Handy–Bessis bounds for a symmetric top in the potential 50 cos θ − 12 cos⁶θ, with M = 2 and K = −1

A symmetric top, whose axis is at an angle θ to a field, has H = J² + V with V = 50 cos θ − 12 cos⁶θ. Energies are in units of the rotational constant B, and leave out the constant (A − B)K². The angular momentum is M = 2 about the field and K = −1 about the axis, and J is not truncated. Bound the lowest level of this sector, E₀.

Bounds, including derived ones, are rounded outwards (lower ones down, upper ones up). Widths and widening factors come from the printed numbers, and keep two significant digits.

Let z = cos θ, with a prime for d/dz. The lowest state has no node, so μₜ = ∫zᵗ Gψ dz, with G = (1 − z)^(3/2) (1 + z)^(1/2), are the moments of a positive measure. For a test function Gh, (H − E)Gh = GR with
  R = (z² − 1)h″ + (6z + 2)h′ + (−12z⁶ + 50z + 6 − E)h.
At E = E₀, ∫GRψ dz = 0. Taking h = zᵗ gives
  −12μₜ₊₆ + 50μₜ₊₁ + [(t + 2)(t + 3) − E]μₜ + 2tμₜ₋₁ − t(t − 1)μₜ₋₂ = 0
With μ₀ = 1, in terms of E, μ₁, μ₂, μ₃ and μ₄,
  μ₆ = (6 − E + 50μ₁)/12
  μ₇ = (2 + 12μ₁ − Eμ₁ + 50μ₂)/12
  μ₈ = (−2 + 4μ₁ + 20μ₂ − Eμ₂ + 50μ₃)/12
  μ₉ = (−6μ₁ + 6μ₂ + 30μ₃ − Eμ₃ + 50μ₄)/12

Their Hankel matrix must be positive, also when weighted by 1 − z². For instance,
  μ₄μ₆ − μ₅² = (6μ₄ − Eμ₄ + 50μ₁μ₄ − 12μ₅²)/12 ≥ 0
  μ₆μ₈ − μ₇² = (−16 + 2E − 124μ₁ − 80μ₂ − 26Eμ₂ + E²μ₂ + 300μ₃ − 50Eμ₃ + 56μ₁² + 24Eμ₁² − E²μ₁² − 200μ₁μ₂ + 50Eμ₁μ₂ + 2500μ₁μ₃ − 2500μ₂²)/144 ≥ 0
Where that fails, some h has R > 0, which the integral above forbids at E₀. At E = −37,
  h = z⁴ + 2z³ + 1.7z² + 0.7z + 0.14
  h′ = 4z³ + 6z² + 3.4z + 0.7
  h″ = 12z² + 12z + 3.4
  R = −12z¹⁰ − 24z⁹ − 20.4z⁸ − 8.4z⁷ − 1.68z⁶ + 50z⁵ + 179z⁴ + 227z³ + 131.9z² + 36.1z + 4.02
R is positive for −1 < z < 1, with minimum 0.041 at z ≈ −0.713. As h > 0 too, the local energy E + R/h exceeds E, and E₀ > −37 (Barta).
At E = −33.07,
  h = z⁸ + 2z⁷ + 1.5z⁶ + 0.2z⁵ − 0.02z⁴ + 0.085z² + 0.007z + 0.0053
  h′ = 8z⁷ + 14z⁶ + 9z⁵ + z⁴ − 0.08z³ + 0.17z + 0.007
  h″ = 56z⁶ + 84z⁵ + 45z⁴ + 4z³ − 0.24z² + 0.17
  R = −12z¹⁴ − 24z¹³ − 18z¹² − 2.4z¹¹ + 0.24z¹⁰ + 50z⁹ + 242.05z⁸ + 337.056z⁷ + 139.5414z⁶ − 49.186z⁵ − 44.5014z⁴ + 0.09z³ + 5.10095z² + 0.92049z + 0.051071
R is positive for −1 < z < 1, with minimum 2.4×10⁻⁴ at z ≈ −0.832. Also h > 0, so E₀ > −33.07.
At E = −30,
  h = −z⁴ + z² + 0.8z + 0.202
  h′ = −4z³ + 2z + 0.8
  h″ = −12z² + 2
  R = 12z¹⁰ − 12z⁸ − 9.6z⁷ − 2.424z⁶ − 50z⁵ − 72z⁴ + 42z³ + 102z² + 47.7z + 6.872
R is positive for −1 < z < 1, with minimum 0.022 at z ≈ −0.817. Here h changes sign at z ≈ −0.463. Kept only where h < 0, so that hR < 0, the test function is a trial state of energy below E, so E₀ < −30.
At E = −32.9,
  h = −z⁸ − z⁷ + z⁶ + 2.7z⁵ + 1.8z⁴ + 0.78z³ + 0.138z² + 0.0686z + 0.007
  h′ = −8z⁷ − 7z⁶ + 6z⁵ + 13.5z⁴ + 7.2z³ + 2.34z² + 0.276z + 0.0686
  h″ = −56z⁶ − 42z⁵ + 30z⁴ + 54z³ + 21.6z² + 4.68z + 0.276
  R = 12z¹⁴ + 12z¹³ − 12z¹² − 32.4z¹¹ − 21.6z¹⁰ − 59.36z⁹ − 194.556z⁸ − 89.7232z⁷ + 281.816z⁶ + 384.03z⁵ + 170.82z⁴ + 16.362z³ − 6.1898z² − 0.69786z + 0.1335
R is positive for −1 < z < 1, with minimum 3.8×10⁻⁴ at z ≈ −0.705. Here h changes sign at z ≈ −0.115, so E₀ < −32.9.
The table has the best bounds found as more moments are used, each with an exactly checked h. Diagonalization guides the search for E. The interval's width is relative to the first excitation energy in this sector, E₁ − E₀ ≈ 20.7.

moments up to | matrix size | E₀ | width | seconds
z⁶ | 4 | [−57, 46] | 5.0 | 0.03
z⁸ | 5 | [−43, −18] | 1.2 | 0.03
z¹⁰ | 6 | [−35.6, −30.4] | 0.25 | 0.03
z¹² | 7 | [−33.45, −32.55] | 0.043 | 0.03
z¹⁴ | 8 | [−33.05, −32.91] | 0.0068 | 0.04
z¹⁶ | 9 | [−32.987, −32.969] | 8.7×10⁻⁴ | 0.05
z²⁰ | 11 | [−32.97801, −32.97780] | 1.0×10⁻⁵ | 0.1
z²⁴ | 13 | [−32.9779053, −32.9779034] | 9.2×10⁻⁸ | 0.1

With moments up to z¹²: leaving out the matrix weighted by 1 − z² widens the interval to [−147, −13], by a factor of 150, partly because the search misses an excluded range of E nearer E₀.

E₀ is concave in the coefficient of z⁶ in V, with slope ⟨z⁶⟩. The same method gives E₀ ≥ −33.837137 at −14 and E₀ ≥ −32.138777 at −10. The chords to E₀ ≤ −32.9779034 at −12 put ⟨z⁶⟩ in [0.419, 0.430], and diagonalization gives 0.425.

Let E* be the lowest level for M = 3. With test functions (1 − z)² (1 + z) h,
  R = (z² − 1)h″ + (8z + 2)h′ + (−12z⁶ + 50z + 12 − E)h
  −12μₜ₊₆ + 50μₜ₊₁ + [(t + 3)(t + 4) − E]μₜ + 2tμₜ₋₁ − t(t − 1)μₜ₋₂ = 0
  μ₆ = (12 − E + 50μ₁)/12
  μ₇ = (2 + 20μ₁ − Eμ₁ + 50μ₂)/12
  μ₈ = (−2 + 4μ₁ + 30μ₂ − Eμ₂ + 50μ₃)/12
At E = −20,
  h = z⁶ + 2z⁵ + 2z⁴ + 1.1z³ + 0.52z² + 0.13z + 0.03
  h′ = 6z⁵ + 10z⁴ + 8z³ + 3.3z² + 1.04z + 0.13
  h″ = 30z⁴ + 40z³ + 24z² + 6.6z + 1.04
  R = −12z¹² − 24z¹¹ − 24z¹⁰ − 13.2z⁹ − 6.24z⁸ + 48.44z⁷ + 209.64z⁶ + 296z⁵ + 197z⁴ + 70.2z³ + 15.1z² + 2.18z + 0.18
R is positive for −1 < z < 1, with minimum 0.0024 at z ≈ −0.718. Also h > 0, so E* > −20.
At E = −18.5,
  h = −z⁶ + 2z⁵ + 3z⁴ + 3z³ + 0.7z² + 0.42z + 0.024
  h′ = −6z⁵ + 10z⁴ + 12z³ + 9z² + 1.4z + 0.42
  h″ = −30z⁴ + 40z³ + 36z² + 18z + 1.4
  R = 12z¹² − 24z¹¹ − 36z¹⁰ − 36z⁹ − 8.4z⁸ − 55.04z⁷ − 8.788z⁶ + 319z⁵ + 423.5z⁴ + 200.5z³ + 36.95z² + 2.17z + 0.172
R is positive for −1 < z < 1, with minimum 0.013 at z ≈ −0.412. Here h changes sign at z ≈ −0.0619, so E* < −18.5.
Moments up to z²⁴ put E* in [−19.0632044, −19.0632028], and E* − E₀ in [13.9146990, 13.9147025].